Three lower bounds compared for a three-term power-law potential in three dimensions

(a) A particle in three dimensions has H = −∇² + V with V = r²/10 + 4r − 6/r (ħ²/2m = 1). E₀ is its lowest energy with angular momentum ℓ = 1. Bound E₀ by a solvable potential, by a factorization and by Temple's inequality.
(b) As in (a), with V = r²/10 + 4r − 10/r.

Bounds are rounded outwards (lower ones down, upper ones up), and energy variances are rounded up. Gaps, percentages and ratios of misses come from the rounded numbers as printed.

(a) Writing ψ = rYf(r), with Y a spherical harmonic, makes f a radial function in 5 dimensions, with ∇²f = f″ + 4f′/r and weight r⁴.

The Coulomb potential V₀ = −10/r has levels eₙ = −25/(n + 2)². Since
  r(V − V₀ − 8) = r³/10 + 4r² − 8r + 4 = 4(r − 1)² + r³/10 ≥ 0
min–max gives E₀ ≥ −25/4 + 8 = 7/4.

For real W(r), integrating ‖f′ + Wf‖² by parts gives H = A†A + U, with A = d/dr + W and U = V + div W − W², where div W = W′ + 4W/r (it is enough to treat f that vanish near r = 0). As A†A ≥ 0, E₀ ≥ inf U, and a number lies under U if the difference can be written with no negative term. With W = br + a, U = (1/10 − b²)r² + (4 − 2ab)r + 5b − a² + (4a − 6)/r, and inf U is largest near a = 2.02 and b = 0.317. For W = r/4 + 2,
  div W = 5/4 + 8/r and W² = r²/16 + r + 4
  U = 3r²/80 + 3r − 11/4 + 2/r
  r(U − 13/6) = 3r³/80 + 3r² − 59r/12 + 2 = (r − 2/3)²(3r/80 + 7/30) + (169/60)(r − 32/39)² ≥ 0
so E₀ ≥ 13/6 > 2.166.

Let E₁ be the next level in this sector. The Coulomb potential V₀ = −12/r has levels eₙ = −36/(n + 2)². Since
  r(V − V₀ − 79/8) = r³/10 + 4r² − 79r/8 + 6 = (r − 1)²(r/10 + 231/160) + (441/160)(r − 9/7)² ≥ 0
min–max gives E₁ ≥ −4 + 79/8 = 47/8. If E₁ ≥ ρ, then (H − E₀)(H − ρ) ≥ 0, so a state of mean energy η < ρ and variance σ² gives Temple's bounds η − σ²/(ρ − η) ≤ E₀ ≤ η.

For f = (1 + 2r)φ with φ = e^(−3r), (H − 3)f = (r³/5 + 81r²/10 − 20r + 12 − 2/r)φ. Averaging over the normalized φ², ⟨rⁿ⁺¹⟩/⟨rⁿ⟩ = (n + 5)/6, so ⟨1/r²⟩ = 3, ⟨1/r⟩ = 3/2, ⟨r⟩ = 5/6, ⟨r²⟩ = 5/6, ⟨r³⟩ = 35/36, ⟨r⁴⟩ = 35/27, ⟨r⁵⟩ = 35/18 and ⟨r⁶⟩ = 175/54. Then
  ‖f‖² = ⟨4r² + 4r + 1⟩ = 10/3 + 10/3 + 1 = 23/3
  (f, (H − 3)f) = ⟨2r⁴/5 + 82r³/5 − 319r²/10 + 4r + 8 − 2/r⟩ = 14/27 + 287/18 − 319/12 + 10/3 + 8 − 3 = −193/108
  ‖(H − 3)f‖² = ⟨r⁶/25 + 81r⁵/25 + 5761r⁴/100 − 1596r³/5 + 2968r²/5 − 2562r/5 + 224 − 48/r + 4/r²⟩ = 7/54 + 63/10 + 40327/540 − 931/3 + 1484/3 − 427 + 224 − 72 + 12 = 1319/540
so η = 3 + (−193/108)/(23/3) = 2291/828 and σ² = (1319/540)/(23/3) − (193/828)² < 0.265. Thus E₀ ≥ 2291/828 − 0.265/(47/8 − 2291/828) > 2.681.

So 2.681 ≤ E₀ ≤ 2.767, a gap of 1.5% of the kinetic energy (5.68). Numerically (uncertified) E₀ ≈ 2.7353. On the same scale the lower bounds 1.750, 2.166 and 2.681 miss it by 17%, 10% and 0.96%, and the upper by 0.56%. Here Temple's inequality comes 0.5693/0.0543 ≈ 10 times closer than the factorization.

(b) The Coulomb potential V₀ = −12/r has levels eₙ = −36/(n + 2)². Since
  r(V − V₀ − 17/3) = r³/10 + 4r² − 17r/3 + 2 = (r − 2/3)²(r/10 + 911/240) + (27/80)(r − 26/27)² ≥ 0
min–max gives E₀ ≥ −9 + 17/3 = −10/3.

With W = br + a, U = (1/10 − b²)r² + (4 − 2ab)r + 5b − a² + (4a − 10)/r, and inf U is largest near a = 2.76 and b = 0.317. For W = 3r/10 + 14/5,
  div W = 3/2 + 56/(5r) and W² = 9r²/100 + 42r/25 + 196/25
  U = r²/100 + 58r/25 − 317/50 + 6/(5r)
  r(U + 3) = r³/100 + 58r²/25 − 167r/50 + 6/5 = (1/100)r(r − 2/3)² + (7/3)(r − 43/60)² + 17/10800 ≥ 0
so E₀ ≥ −3.

The Coulomb potential V₀ = −16/r has levels eₙ = −64/(n + 2)². Since
  r(V − V₀ − 49/5) = r³/10 + 4r² − 49r/5 + 6 = (r − 1)²(r/10 + 93/40) + (15/8)(r − 7/5)² ≥ 0
min–max gives E₁ ≥ −64/9 + 49/5 = 121/45 > 5/2.

For f = φ = e^(−3r), (H + 9)f = (r²/10 + 4r + 2/r)φ. Averaging over the normalized φ², ⟨rⁿ⁺¹⟩/⟨rⁿ⟩ = (n + 5)/6, so ⟨1/r²⟩ = 3, ⟨1/r⟩ = 3/2, ⟨r⟩ = 5/6, ⟨r²⟩ = 5/6, ⟨r³⟩ = 35/36 and ⟨r⁴⟩ = 35/27. Then
  (f, (H + 9)f) = ⟨r²/10 + 4r + 2/r⟩ = 1/12 + 10/3 + 3 = 77/12
  ‖(H + 9)f‖² = ⟨r⁴/100 + 4r³/5 + 16r² + 2r/5 + 16 + 4/r²⟩ = 7/540 + 7/9 + 40/3 + 1/3 + 16 + 12 = 22927/540
so η = −9 + 77/12 = −31/12 and σ² = 22927/540 − (77/12)² = 2773/2160. Thus E₀ ≥ −31/12 − (2773/2160)/(5/2 + 31/12) = −15569/5490 > −2.836.

So −2.836 ≤ E₀ ≤ −2.583, a gap of 2.7% of the kinetic energy (9.27). Numerically (uncertified) E₀ ≈ −2.6410. On the same scale the lower bounds −3.334, −3.000 and −2.836 miss it by 7.5%, 3.9% and 2.1%, and the upper by 0.63%. Here Temple's inequality comes 0.359/0.195 ≈ 1.8 times closer than the factorization.